Four particles on a line with contact forces, of masses 3, 3, 1 and 1

In the 1D continuum (ħ = 1), four particles with masses 3, 3, 1 and 1 have
H = p₁²/6 + p₂²/6 + p₃²/2 + p₄²/2 − 3δ(x₁₂) − 6δ(x₁₃) − 6δ(x₁₄) − 6δ(x₂₃) − 6δ(x₂₄) + δ(x₃₄).
E is the bottom of the spectrum at zero total momentum, with no exchange symmetry imposed. Here xᵢⱼ = xᵢ − xⱼ.

Final and intermediate bounds are rounded outwards (lower ones down, upper ones up). Percentage gaps come from the printed bounds.

1. Pairs. If the momentum k is conjugate to a separation x, the lowest level of ak² − gδ(x) is −g²/(4a). A sum of such terms is at least the sum of their minima, and repulsions can be dropped. If each particle splits its kinetic energy equally among its attractive pairs, they get a = 1/9, 11/36, 11/36, 11/36, 11/36, and E ≥ −(9/(1/9) + 4·36/(11/36))/4 = −6075/44 ≥ −138.1.

2. Local energy. The kinks of ψ = exp(−(1/2)(9|x₁₂| + 9|x₁₃| + 9|x₁₄| + 9|x₂₃| + 9|x₂₄| − |x₃₄|)) cancel every δ. With the particles in a given order, ψ decays along each gap at a rate that sums the coefficients across it. Let Q = Σ (change of rate at a particle)²/(its mass). With rates in units of 1/2, Hψ/ψ = −(1/8)Q. Up to symmetry, with relative multiplicities marked ×, the orders are
1234 (×2): rates 27, 36, 17; Q = 27²/3 + 9²/3 + 19² + 17² = 920
1324 (×2): rates 27, 26, 17; Q = 27²/3 + 1² + 9²/3 + 17² = 560
1342: rates 27, 26, 27; Q = 27²/3 + 1² + 1² + 27²/3 = 488
3124: rates 17, 26, 17; Q = 17² + 9²/3 + 9²/3 + 17² = 632
By Barta's inequality the worst order, 1234, gives E ≥ −(1/8)·920 = −115.

3. The same ψ as a trial state. An order's weight is its relative multiplicity (1 unless marked) over the product of its rates:
Σ weights = 2/16524 + 2/11934 + 1/18954 + 1/7514 ≤ 0.00047447,
Σ weights·Q = 1840/16524 + 1120/11934 + 488/18954 + 632/7514 ≥ 0.31505,
so E ≤ −(1/8)·0.31505/0.00047447 ≤ −83.0.

Result: −115 ≤ E ≤ −83.0. Relative to the trial state's total binding, 83.0, the gaps are 66.4% (equal shares) and 38.6% (local energy). Orders equivalent to 1234 hold 25.5% of ψ², and those equivalent to 1324, with the largest weight, hold 35.3%.

The same argument bounds each pair of fragments. Their largest Q (0 for one without attraction) add up to one of these values, each shown for one split:
234 and 1: 18²/3 + 10² + 8² = 272
124 and 3: 18²/3 + 18² = 432
34 and 12: 9²/3 + 9²/3 = 54
24 and 13: 9²/3 + 9² + 9²/3 + 9² = 216
So the break-up threshold is at least −(1/8)·432 = −54, and the cluster is bound by at least 29.

Second case. Four particles with masses 1, 1, 3 and 3 have
H = p₁²/2 + p₂²/2 + p₃²/6 + p₄²/6 + δ(x₁₂) − 2δ(x₁₃) − 2δ(x₁₄) − 2δ(x₂₃) − 2δ(x₂₄).

1. Pairs. If each particle splits its kinetic energy equally among its attractive pairs, they get a = 1/3, 1/3, 1/3, 1/3, and E ≥ −(4·4/(1/3))/4 = −12.

2. Local energy. The kinks of ψ = exp(−(1/2)(−|x₁₂| + 3|x₁₃| + 3|x₁₄| + 3|x₂₃| + 3|x₂₄|)) cancel every δ. With rates in units of 1/2, Hψ/ψ = −(1/8)Q. Up to symmetry, with relative multiplicities marked ×, the orders are
1234 (×2): rates 5, 12, 6; Q = 5² + 7² + 6²/3 + 6²/3 = 98
1324 (×2): rates 5, 5, 6; Q = 5² + 1² + 6²/3 = 38
1342: rates 5, 5, 5; Q = 5² + 5² = 50
3124: rates 6, 5, 6; Q = 6²/3 + 1² + 1² + 6²/3 = 26
By Barta's inequality the worst order, 1234, gives E ≥ −(1/8)·98 = −12.25.

3. The same ψ as a trial state.
Σ weights = 2/360 + 2/150 + 1/125 + 1/180 = 73/2250 ≤ 0.032445,
Σ weights·Q = 196/360 + 76/150 + 50/125 + 26/180 = 359/225 ≥ 1.5955,
so E ≤ −(1/8)·1.5955/0.032445 ≤ −6.146.

Result: −12 ≤ E ≤ −6.146. Relative to the trial state's total binding, 6.146, the gaps are 95.2% (equal shares) and 99.3% (local energy). Orders equivalent to 1234 hold 17.1% of ψ², and those equivalent to 1324, with the largest weight, hold 41.1%.

The same argument bounds each pair of fragments. Their largest Q (0 for one without attraction) add up to one of these values, each shown for one split:
234 and 1: 6² + 3²/3 + 3²/3 = 42
124 and 3: 2² + 4² + 6²/3 = 32
34 and 12: 0
24 and 13: 3² + 3²/3 + 3² + 3²/3 = 24
So the break-up threshold is at least −(1/8)·42 = −5.25, and the cluster is bound by at least 0.896.

Third case. Four particles with masses 1, 1, 3 and 3 have
H = p₁²/2 + p₂²/2 + p₃²/6 + p₄²/6 − δ(x₁₂) − 4δ(x₁₃) − 4δ(x₁₄) − 4δ(x₂₃) − 4δ(x₂₄) + δ(x₃₄).

1. Pairs. If each particle splits its kinetic energy equally among its attractive pairs, they get a = 1/3, 1/4, 1/4, 1/4, 1/4, and E ≥ −(1/(1/3) + 4·16/(1/4))/4 = −64.75.

2. Local energy. The kinks of ψ = exp(−(1/2)(|x₁₂| + 6|x₁₃| + 6|x₁₄| + 6|x₂₃| + 6|x₂₄| − 3|x₃₄|)) cancel every δ. With rates in units of 1/2, Hψ/ψ = −(1/8)Q. Up to symmetry, with relative multiplicities marked ×, the orders are
1234 (×2): rates 13, 24, 9; Q = 13² + 11² + 15²/3 + 9²/3 = 392
1324 (×2): rates 13, 10, 9; Q = 13² + 3²/3 + 1² + 9²/3 = 200
1342: rates 13, 10, 13; Q = 13² + 3²/3 + 3²/3 + 13² = 344
3124: rates 9, 10, 9; Q = 9²/3 + 1² + 1² + 9²/3 = 56
By Barta's inequality the worst order, 1234, gives E ≥ −(1/8)·392 = −49.

3. The same ψ as a trial state.
Σ weights = 2/2808 + 2/1170 + 1/1690 + 1/810 ≤ 0.0042480,
Σ weights·Q = 784/2808 + 400/1170 + 344/1690 + 56/810 ≥ 0.89376,
so E ≤ −(1/8)·0.89376/0.0042480 = −4655/177 ≤ −26.29.

Result: −49 ≤ E ≤ −26.29. Relative to the trial state's total binding, 26.29, the gaps are 146% (equal shares) and 86.4% (local energy). Orders equivalent to 1234 hold 16.8% of ψ², and those equivalent to 1324, with the largest weight, hold 40.2%.

The same argument bounds each pair of fragments. Their largest Q (0 for one without attraction) add up to one of these values, each shown for one split:
234 and 1: 12² + 9²/3 + 3²/3 = 174
124 and 3: 7² + 5² + 12²/3 = 122
34 and 12: 1² + 1² = 2
24 and 13: 6² + 6²/3 + 6² + 6²/3 = 96
So the break-up threshold is at least −(1/8)·174 = −21.75, and the cluster is bound by at least 4.54.